Closed-walk bounds for the Γ-matrix Kitaev model on a five-coordinated tetragonal net, K = (3, 3, 2)

Spins 3/2, each with five anticommuting Hermitian matrices Γ that square to 1, sit on an infinite five-coordinated tetragonal net. Its 3D cell has eight sites (A1 to A8), and A4(0,0,−1) is A4 shifted by (0,0,−1) cells. Each cell's 20 bonds form three symmetry classes:
class 1, K₁ = 3: A1–A2, A1–A4(0,0,−1), A2–A6(0,−1,1), A3–A5(0,0,−1), A3–A7, A4–A6(0,−1,0), A5–A8, A7–A8(0,0,1) (making chains)
class 2, K₂ = 3: A1–A3, A1–A8(1,0,0), A2–A5(1,0,0), A2–A7(1,−1,0), A3–A6, A4–A5, A4–A7(0,−1,0), A6–A8(1,0,0) (making squares)
class 3, K₃ = 2: A1–A6(0,−1,0), A2–A4, A3–A8, A5–A7 (making dimers)
A site uses a different Γ for each of its bonds in H = Σ K ΓᵢΓⱼ. Bound the ground-state energy per site, e, without assuming a flux sector.

Bounds are rounded outwards (lower ones down, upper ones up), and any percentage after “over” down. Gaps come from the printed bounds.

Kitaev's mapping turns H into free Majorana fermions with conserved bond signs uᵢⱼ = −uⱼᵢ = ±1. For the best signs, e = −⟨|ε|⟩/2, averaged over the eigenvalues ε of Mᵢⱼ = iKuᵢⱼ. Row sums show |ε| ≤ 14. The moments μₙ = ⟨εⁿ⟩ count closed walks, and odd loops cancel against their reverses. Let w₁, w₂, w₃ be the mean product of iu around these loops, from −1 (π flux) to 1:
w₁: A3–A6–A4(0,1,0)–A7, four squares a cell
w₂: A1–A3–A6–A8(1,0,0), two squares a cell
w₃: A3–A7–A5–A8, four squares a cell
With ΣK² = 40 at A1,
  μ₂ = 40
  μ₄ = 2860 + 324w₁ + 162w₂ + 144w₃
  μ₆ = 244360 + 60264w₁ + 30132w₂ + 28944w₃ + 22356v
where −1 ≤ v ≤ 1 averages the 36 further loops a cell that 6 steps can trace.

Cauchy–Schwarz gives e ≥ −√μ₂/2 ≥ −3.1623. An even polynomial that touches t = |ε| from above at 5 and 8 uses more:
  334400 + 26601t² − 218t⁴ + t⁶ − 175760t = (t − 5)²(t − 8)²(209 + 26t + t²) ≥ 0.
Averaging gives 175760⟨|ε|⟩ ≤ 1019320 − 10368w₁ − 5184w₂ − 2448w₃ + 22356v, which is at most 1059676, at w₁ = −1, w₂ = −1, w₃ = −1 and v = 1. So e ≥ −264919/87880 > −3.0146.

For a trial sector, take u = 1 along each bond as listed, but −1 on A1–A4(0,0,−1), A3–A7 and A2–A7(1,−1,0), repeated in every cell. Then w₁ = −1, w₂ = −1 and w₃ = −1, and this sector has μ₄ = 2230 and μ₆ = 139600. Hölder's inequality gives e ≤ −√(μ₂³/μ₄)/2 ≤ −2.6785, and polynomials under |ε| of degree 8 and 32 give −2.9076 and −2.9637. An uncertified band sum is −2.9648.

Any even polynomial above |ε| on [0, 14] bounds e from below once every loop is given its worst flux. A linear program picks one of each degree, and Sturm's theorem checks it. The last two columns describe the uncertified optimum, and like the gap they use the loop relations.
degree | loop types | e ≥ | with loop relations | relative gap to −2.9637 | touches at t | w₁, w₂, w₃
2 | 0 | −3.1623 | −3.1623 | 6.7% | 6.3 | –
4 | 3 | −3.0994 | −3.0994 | 4.6% | 6.0, 14.0 | −1, −1, −1
6 | 8 | −3.0112 | −2.9829 | 0.65% | 4.0, 8.2 | −1, −1, −0.77
8 | 37 | −3.0112 | −2.9795 | 0.53% | 3.8, 8.0, 14.0 | −1, −1, −1
10 | 248 | −3.0112 | −2.9732 | 0.32% | 3.6, 7.6, 9.1 | −0.99, −0.99, −0.99
The 5552 loop relations at degree 10 are among the linear inequalities that follow when two loops' signs fix that of a third.

The best lower bound is the table's entry for degree 10 with loop relations, from a separate polynomial that isn't printed. So −2.9732 ≤ e ≤ −2.9637. At degree 10 with the loop relations, w₁ ≥ −0.86 would force e ≥ −2.9636, so over 93% of those squares have π flux; and w₂ ≥ −0.81 would force e ≥ −2.9634, so over 90% of those squares have π flux; and w₃ ≥ −0.36 would force e ≥ −2.9636, so over 68% of those squares have π flux.